Thermal correlation of the spin-½ XY ferromagnet in a field on the prismatic pentagonal lattice at T = 8

The infinite prismatic pentagonal lattice has sites A, B and C in each cell (x,y). The bonds are A–B, A–B(−1,0), A–C(0,−1), B–C, C–C(1,0) and their translates, where a bare letter means cell 0. Each site has Pauli matrices X, Y, Z, and H is the sum of −XᵢXⱼ − YᵢYⱼ over bonds and −Zᵢ over sites. Bound ⟨X₁X₂⟩, where spin 1 is on A and spin 2 is on B, in any equilibrium state at temperature T = 8 that has all of H's symmetries.

Bounds are rounded outwards (lower ones down, upper ones up), unless marked "about". Gaps come from the printed numbers.

In equilibrium no local operator a can lower the free energy, which gives the energy–entropy balance ⟨a†[H,a]⟩/T ≥ ⟨a†a⟩ ln(⟨a†a⟩/⟨aa†⟩). The right side is convex, and so at least its tangent (1 + t)⟨a†a⟩ − c⟨aa†⟩ whenever c ≥ eᵗ.

Number the nearby sites 3 = B(−1,0), 4 = C(0,−1), 5 = A(1,0), 6 = C. Then [H, X₁] = 2iZ₁Y₂ + 2iZ₁Y₃ + 2iZ₁Y₄ − 2iY₁ and [H, Z₁] = 2iY₁X₂ − 2iX₁Y₂ + 2iY₁X₃ − 2iX₁Y₃ + 2iY₁X₄ − 2iX₁Y₄, and so on. Symmetry, with complex conjugation, reduces the averages needed below to m₁ = ⟨X₁X₂⟩, m₂ = ⟨Z₁Z₂⟩, m₃ = ⟨X₁X₄⟩, m₄ = ⟨X₂X₃⟩, m₅ = ⟨X₂X₄⟩ and m₆ = ⟨Z₁⟩. Each inequality is scaled to whole numbers.

For a lower bound:
a = X₁X₂ + Y₁Y₂ − Z₁Z₂ has ⟨a†a⟩ = 3 + 4m₁ − 2m₂, ⟨aa†⟩ = 3 + 4m₁ − 2m₂ and ⟨a†[H,a]⟩ = 16m₁ + 16m₃ + 16m₄ + 16m₅, and with t = 0, c = 1 gives m₁ + m₃ + m₄ + m₅ ≥ 0.
a = X₂ + X₁ − iY₁Z₂ − iZ₁Y₂ has ⟨a†a⟩ = 4 + 4m₂, ⟨aa†⟩ = 4 + 8m₁ − 4m₂ and ⟨a†[H,a]⟩ = −8 + 16m₁ − 8m₂ + 16m₃ + 16m₆, and with t = 1/4, c = 9/7 gives −3 + 43m₁ − 39m₂ + 7m₃ + 7m₆ ≥ 0.
a = Z₂ − iX₁Y₂ + iY₁X₂ − Z₁ has ⟨a†a⟩ = 4 − 8m₁ − 4m₂, ⟨aa†⟩ = 4 + 8m₁ − 4m₂ and ⟨a†[H,a]⟩ = −16 + 48m₁ + 16m₂ + 16m₃ − 16m₄ − 16m₅, and with t = 1/2, c = 5/3 gives −2 + 47m₁ + 2m₂ + 3m₃ − 3m₄ − 3m₅ ≥ 0.
Added with weights 47, 1, 16, these make −35 + 842m₁ − 7m₂ + 102m₃ − m₄ − m₅ + 7m₆ ≥ 0. As no m exceeds 1 in size, m₁ ≥ −83/842, about −0.099.

For an upper bound:
a = Z₂ + iX₁Y₂ − iY₁X₂ − Z₁ has ⟨a†a⟩ = 4 + 8m₁ − 4m₂, ⟨aa†⟩ = 4 − 8m₁ − 4m₂ and ⟨a†[H,a]⟩ = 16 + 48m₁ − 16m₂ + 16m₃ + 16m₄ + 16m₅, and with t = 1, c = 11/4 gives 5 − 32m₁ − 5m₂ + 2m₃ + 2m₄ + 2m₅ ≥ 0.
a = X₂ + X₁ + iY₁Z₂ + iZ₁Y₂ has ⟨a†a⟩ = 4 + 8m₁ − 4m₂, ⟨aa†⟩ = 4 + 4m₂ and ⟨a†[H,a]⟩ = 8 + 32m₁ − 8m₂ + 16m₃ + 16m₄ + 16m₅, and with t = 1, c = 11/4 gives 2 − 6m₁ + 9m₂ + m₃ + m₄ + m₅ ≥ 0.
The positive operator (1 − X₂X₄)(1 − X₁X₄) gives 1 + m₁ − m₃ − m₅ ≥ 0.
Added with weights 2, 1, 5, these make 17 − 65m₁ − m₂ + 5m₄ ≥ 0. As no m exceeds 1 in size, m₁ ≤ 23/65, about 0.354.

Imposing this for every a on k connected sites, at 12 equally spaced t up to ±0.6875, with stationarity and positive density matrices on k + 1 sites, is a semidefinite program. Gaps are relative to the last interval's midpoint, 0.127.
k | shapes of k sites | unknown averages | m₁ ≥ | m₁ ≤ | gap | time
1 | 2 | 8 | −0.499 | 1.000 | 1180% | 0.2 s
2 | 3 | 35 | 0.054 | 0.206 | 120% | 0.5 s
3 | 5 | 233 | 0.083 | 0.170 | 69% | 9 s

At k = 3, the range is [−0.708, 0.708] without the balance inequalities, [0.079, 0.442] with only the negative t, [0.072, 0.171] with only the positive t, and [0.082, 0.176] with four t up to ±0.5625. Leaving out stationarity changes neither end by as much as 0.001. At other temperatures, with the t spaced to suit, it is [0.029, 0.034] at T = 32, [0.053, 0.072] at T = 16, [0.093, 0.416] at T = 4 and [0.062, 0.645] at T = 2.